Is there a complete gap above band 2 of a rectangular lattice with plane group p2gg?

An atom in the infinite continuum has H = −∇² + V with

V = −6 cos x cos y − 5 sin 2x sin y.

The coordinates are the phases bᵢ·r of the cell's reciprocal basis, so ∇² = ∂x² + 0.5∂y², with energies in units of ħ²b₁²/2m. Reciprocal vectors G = (h, j) have integer entries, and |G|² = h² + 0.5j². Bound Δ = min E₃(k) − max E₂(k), over the whole Brillouin zone of the primitive cell.

Bounds are rounded outwards (lower ones down, upper ones up), and squared distances are rounded up. Percentages and bounds on Δ come from the printed numbers, unless marked “before rounding” or “by slope”.

Term by term V ≥ −(6×1 + 5×1) = −11, and subdividing the cell proves V ≥ v = −6.81. Treated as separate oscillators (uncertified), the wells give no gap above band 2, to the digits shown.

well at (in units of π) | per primitive cell | V | curvatures κ | quanta √(2κ) | lowest level
(0.19, 0.24) | 4 | −6.80 | 2.52, 17.3 | 2.24, 5.88 | −2.74

Symmetry and time reversal leave 1/4 of the zone, a quadrilateral with corners Γ = (0, 0), Y = (0, 1/2), X = (1/2, 0) and S = (1/2, 1/2), where |k|² ≤ 3/8. Plane waves up to a cutoff give upper bounds. On the rest H(k) ≥ d(G) = (|G| − |k|max)² − 6.81. If every d exceeds −2.6, subtracting Σ V|G⟩⟨G|V/(d + 2.6) over them (Schur) gives a lower matrix, whose levels below −2.6 are lower bounds at every k. Where a coarse search puts the edges, the two matrices give:

G² up to | waves | least d | E₂ at Γ | E₃ at Γ
2 | 11 | (√3 − 0.612)² − 6.81 ≈ −5.6 | ≤ −2.630, no lower bound | ≤ −1.261, no lower bound
5.5 | 27 | (√6 − 0.612)² − 6.81 ≈ −3.4 | ≤ −3.299, no lower bound | ≤ −2.348, no lower bound
11 | 51 | (√12 − 0.612)² − 6.81 ≈ 1.3 | [−3.728, −3.633] | [−2.845, −2.610]
22 | 101 | (√24 − 0.612)² − 6.81 ≈ 11.6 | [−3.6683, −3.6649] | [−2.6819, −2.6751]
40.5 | 183 | (√41 − 0.612)² − 6.81 ≈ 26.7 | [−3.666733, −3.666714] | [−2.678890, −2.678873]

With 183 waves, the symmetry points and corners show that Δ ≤ −2.678 + 3.667 = 0.989:

k | levels for V = 0 | lower bands, roughly | E₂ | E₃
Γ | 0, 1/2 (×2) | −3.68 | [−3.667, −3.666] | [−2.679, −2.678]
Y | 1/8 (×2), 9/8 (×6) | −3.67 | [−3.675, −3.674] | [−2.668, −2.667]
X | 1/4 (×2), 3/4 (×4) | −3.67 | [−3.675, −3.674] | [−2.668, −2.667]
S | 3/8 (×4) | −3.67 | [−3.675, −3.674] | [−2.668, −2.667]

In between, use that H(k) − |k|² is affine in k. Cut the domain into six cells and freeze the two lowest states of each centre. Their top Ritz value is at least E₂ and convex in k, so the corners prove E₂ ≤ −3.626:

corners | top Ritz value there
Γ, Y, (1/4, 1/4) | −3.626, −3.635, −3.642
Γ, (1/4, 0), (1/4, 1/4) | −3.634, −3.658, −3.649
(1/4, 0), X, (1/4, 1/4) | −3.658, −3.642, −3.648
(1/4, 1/4), Y, (1/4, 1/2) | −3.648, −3.642, −3.664
(1/4, 1/4), (1/4, 1/2), S | −3.650, −3.663, −3.642
(1/4, 1/4), X, S | −3.642, −3.635, −3.635

For E₃, cut the domain afresh, and in each cell add to the lower matrix a large multiple of the projector on the centre's two lowest states. That has rank two, so the least eigenvalue μ is still at most E₃. For any point c, μ − |k − c|² is concave in k, so its least value at the corners bounds the whole cell. With rounded entries this gives E₃ ≥ −2.739:

corners | μ there | c | squared distance to c | least difference
Γ, Y, (1/4, 1/4) | −2.710, −2.703, −2.679 | (0.01, 0.24) | 0.029, 0.034, 0.058 | −2.739
Γ, (1/4, 0), (1/4, 1/4) | −2.690, −2.681, −2.689 | (0.12, 0.12) | 0.022, 0.025, 0.026 | −2.715
(1/4, 0), X, (1/4, 1/4) | −2.681, −2.684, −2.690 | (0.37, 0.13) | 0.023, 0.026, 0.022 | −2.712
(1/4, 1/4), Y, (1/4, 1/2) | −2.690, −2.684, −2.676 | (0.13, 0.37) | 0.022, 0.026, 0.023 | −2.712
(1/4, 1/4), (1/4, 1/2), S | −2.689, −2.676, −2.685 | (0.37, 0.37) | 0.022, 0.023, 0.026 | −2.711
(1/4, 1/4), X, S | −2.680, −2.704, −2.704 | (0.49, 0.25) | 0.058, 0.032, 0.032 | −2.738

Conversely, E₂ ≥ −3.666733 at Γ and E₃ ≤ −2.678873 there too, so Δ ≤ 0.987860. The slack is the distance to that, as a share of its size. Now bisect the worst cell repeatedly, each half keeping its parent's bound if that is better. Here the corner values and distances aren't rounded. For comparison, the last column uses only that √(E + 6.81) has slope at most 1 in k, with at least as many cells.

cells | max E₂ ≤ | min E₃ ≥ | Δ ≥ | slack | time | Δ ≥, by slope
2 + 2 | −3.538 | −2.833 | 0.705 | 29% | 37 ms | −1.693
6 + 6 | −3.626 | −2.738 | 0.888 | 10% | 0.2 s | −0.494
24 + 24 | −3.658 | −2.690 | 0.968 | 2.0% | 0.7 s | 0.245
100 + 100 | −3.66618 | −2.67911 | 0.98707 | 0.080% | 2.8 s | 0.620
400 + 400 | −3.666714 | −2.678890 | 0.987824 | 0.0036% | 13 s | 0.805

So 0.987824 ≤ Δ ≤ 0.987860, and the gap is complete. Before rounding, the cutoff's uncertainty in the two levels behind the upper bound makes up nearly all of this interval. Discarding the cells whose bounds rule them out puts the maximum within 0.067 of Γ and the minimum within 0.067 of Γ, up to symmetry.

The same proof at other depths gives:

V scaled by | max E₂ | min E₃ | Δ
0.25 | [−0.191, −0.190] | [0.238, 0.239] | [0.428, 0.430]
0.5 | [−1.257, −1.255] | [−0.496, −0.495] | [0.759, 0.762]
0.75 | [−2.431, −2.425] | [−1.520, −1.516] | [0.905, 0.915]
1 | [−3.666733, −3.666714] | [−2.678890, −2.678873] | [0.987824, 0.987860]